Ground-state bootstrap of coupled anharmonic modes

On the whole of ℝ², with ħ = 1, H = 0.25p_x² + 0.5p_y² + V and
  V = 0.5x² + 0.5x⁴ + 0.5y² + 0.5y⁴ + x³ + 0.5xy².
Bound the ground energy E₀ on both sides.

Bounds, including derived ones, are rounded outwards (lower ones down, upper ones up). Widths, growth factors and percentages come from the printed numbers, and keep two significant digits.

The ground state is invariant under y → −y. The partial derivatives of V are
  V_x = 2x³ + 3x² + 0.5y² + x
  V_y = 2y³ + xy + y
Stationarity, ⟨[H, O]⟩ = 0, gives
  O = xp_x: ⟨p_x²⟩ = 4⟨x⁴⟩ + 6⟨x³⟩ + ⟨xy²⟩ + 2⟨x²⟩
  O = yp_y: ⟨p_y²⟩ = 2⟨y⁴⟩ + ⟨xy²⟩ + ⟨y²⟩
  O = p_x: 2⟨x³⟩ + 3⟨x²⟩ + 0.5⟨y²⟩ + ⟨x⟩ = 0
So E₀ = ⟨ε⟩, with ε = 1.5x⁴ + 1.5y⁴ + 2.5x³ + 1.25xy² + x² + y².

Every state has ⟨O†O⟩ ≥ 0, and the ground state also has ⟨O†[H, O]⟩ ≥ 0, as O cannot lower its energy. For O = ∂_x + W, with a polynomial W, these are ⟨P⟩ ≥ 0 and ⟨N⟩ ≥ 0, where
  P = 2xV_x + W² − W_x, N = ½V_xx − 2WV_x + 0.25W_x² + 0.5W_y², and likewise in the other variables, with their own ⟨p²⟩ from above as the first term of P.

From below:
  O = ∂_x + 0.2 + 0.6x − 0.4x² + y²: P₁ = 4.16x⁴ − 0.8x²y² + y⁴ + 5.52x³ + 2.2xy² + 2.2x² + 0.4y² + 1.04x − 0.56
  O = ∂_y + 1.1y: P₂ = 2y⁴ + xy² + 2.21y² − 1.1
  ε − 0.25P₁ − 0.5P₂ = 0.46x⁴ + 0.2x²y² + 0.25y⁴ + 1.12x³ + 0.2xy² + 0.45x² − 0.205y² − 0.26x + 0.69
This equals 0.61 + vᵀGv, where the positive pivots of G's Gaussian elimination show that it is a sum of squares:
  v = (y², x², x, 1), G = [0.25, 0.1, 0.1, −0.1025; 0.1, 0.46, 0.56, −0.12; 0.1, 0.56, 0.69, −0.13; −0.1025, −0.12, −0.13, 0.08], pivots ≈ 0.25, 0.42, 0.0062, 0.011
Hence E₀ ≥ 0.61.

From above:
  O = ∂_x + 3x: N₃ = −12x⁴ − 18x³ − 3xy² − 3x² + 3x + 2.75
  O = ∂_y + 2.1y: N₄ = −8.4y⁴ − 4.2xy² − 1.2y² + 0.5x + 2.705
  −ε − 0.15N₃ − 0.25N₄ + 0.17V_x = 0.3x⁴ + 0.6y⁴ + 0.54x³ + 0.25xy² − 0.04x² − 0.615y² − 0.405x − 1.08875
This equals −1.34 + vᵀGv:
  v = (y², x², x, 1), G = [0.6, 0, 0.125, −0.3075; 0, 0.3, 0.27, −0.16; 0.125, 0.27, 0.28, −0.2025; −0.3075, −0.16, −0.2025, 0.25125], pivots ≈ 0.60, 0.30, 0.011, 0.0055
Hence E₀ ≤ 1.34.

Give weight 1 to x and y and weight 2 to each momentum. Both conditions, for all O up to a total weight, and stationarity, for products of two such O, form a semidefinite program in the moments. Its least and greatest ⟨H⟩ bound E₀, and its duals are checked exactly. The width between the bounds is relative to the zero-point energy, E₀ − min V ≈ 0.889.

constraints | free moments | lower | upper | width | seconds
⟨V⟩ with position moments only | 8 | −0.0001 | none | — | 0.01
weight 2, without ⟨O†[H, O]⟩ ≥ 0 | 7 | 0.637 | none | — | 0.02
weight 2 (8 operators) | 10 | 0.637 | 1.308 | 0.75 | 0.03
weight 3 (16 operators) | 20 | 0.8852 | 0.926 | 0.046 | 0.05
weight 4 (30 operators) | 30 | 0.889321 | 0.89019 | 9.8×10⁻⁴ | 0.2
weight 5 (50 operators) | 48 | 0.889344703 | 0.8893465 | 2.0×10⁻⁶ | 0.8
weight 6 (80 operators) | 65 | 0.889344772 | 0.889344787 | 1.7×10⁻⁸ | 2

Trial states give E₀ ≤ 0.8933 (Hartree product) and E₀ ≤ 0.889344774 (44 oscillator states a variable). The bootstrap's upper bound passes the first at weight 4.

With constraints left out at weight 4, each bound's distance from the opposite end of the best interval, [0.889344772, 0.889344774], grows by the factor in brackets:

restriction | lower | upper
⟨O†O⟩ only without momenta | 0.690 (×8400) | 0.984 (×110)
⟨O†[H, O]⟩ ≥ 0 only to weight 3, stationarity kept | 0.8860 (×140) | 0.926 (×43)
⟨O†O⟩ only to weight 3 | 0.8865 (×120) | 0.905 (×19)
no O of weight 4 acts on x | 0.8869 (×100) | 0.911 (×26)
no O of weight 4 acts on y | 0.8882 (×48) | 0.904 (×17)

The same constraints bound other means. The further columns are uncertified.

mean of | certified at weight 4 | a loose optimum at weight 2, without ⟨O†[H, O]⟩ ≥ 0 | Hartree product state
x | [−0.6466, −0.6444] | −0.59 | −0.65
x² | [0.7381, 0.7408] | 0.84 | 0.74
y² | [0.34176, 0.34262] | 0.44 | 0.34
x²y² | [0.2722, 0.2742] | 0.37 | 0.25
x⁴ | [1.1987, 1.2030] | 1.38 | 1.19
p_x² | [0.8137, 0.8156] | 0.51 | 0.82

O = y − 0.28xy + 0.01x²y − 0.08y³ has zero mean, ⟨O[H, O]⟩ ≤ 0.638 and ⟨O²⟩ ≥ 0.4431, so E₁ − E₀ ≤ 1.440 (diagonalization gives 0.758). A Gaussian with variances 0.3 and 0.33, centred at (−0.62, 0), gives E₀ ≤ 0.9139, above the best upper bound by 2.8% of the zero-point energy. The harmonic approximation min V + ½Σω, with min V ≈ 0 and ω ≈ 0.707, 1, gives 0.8535, which is provably too low.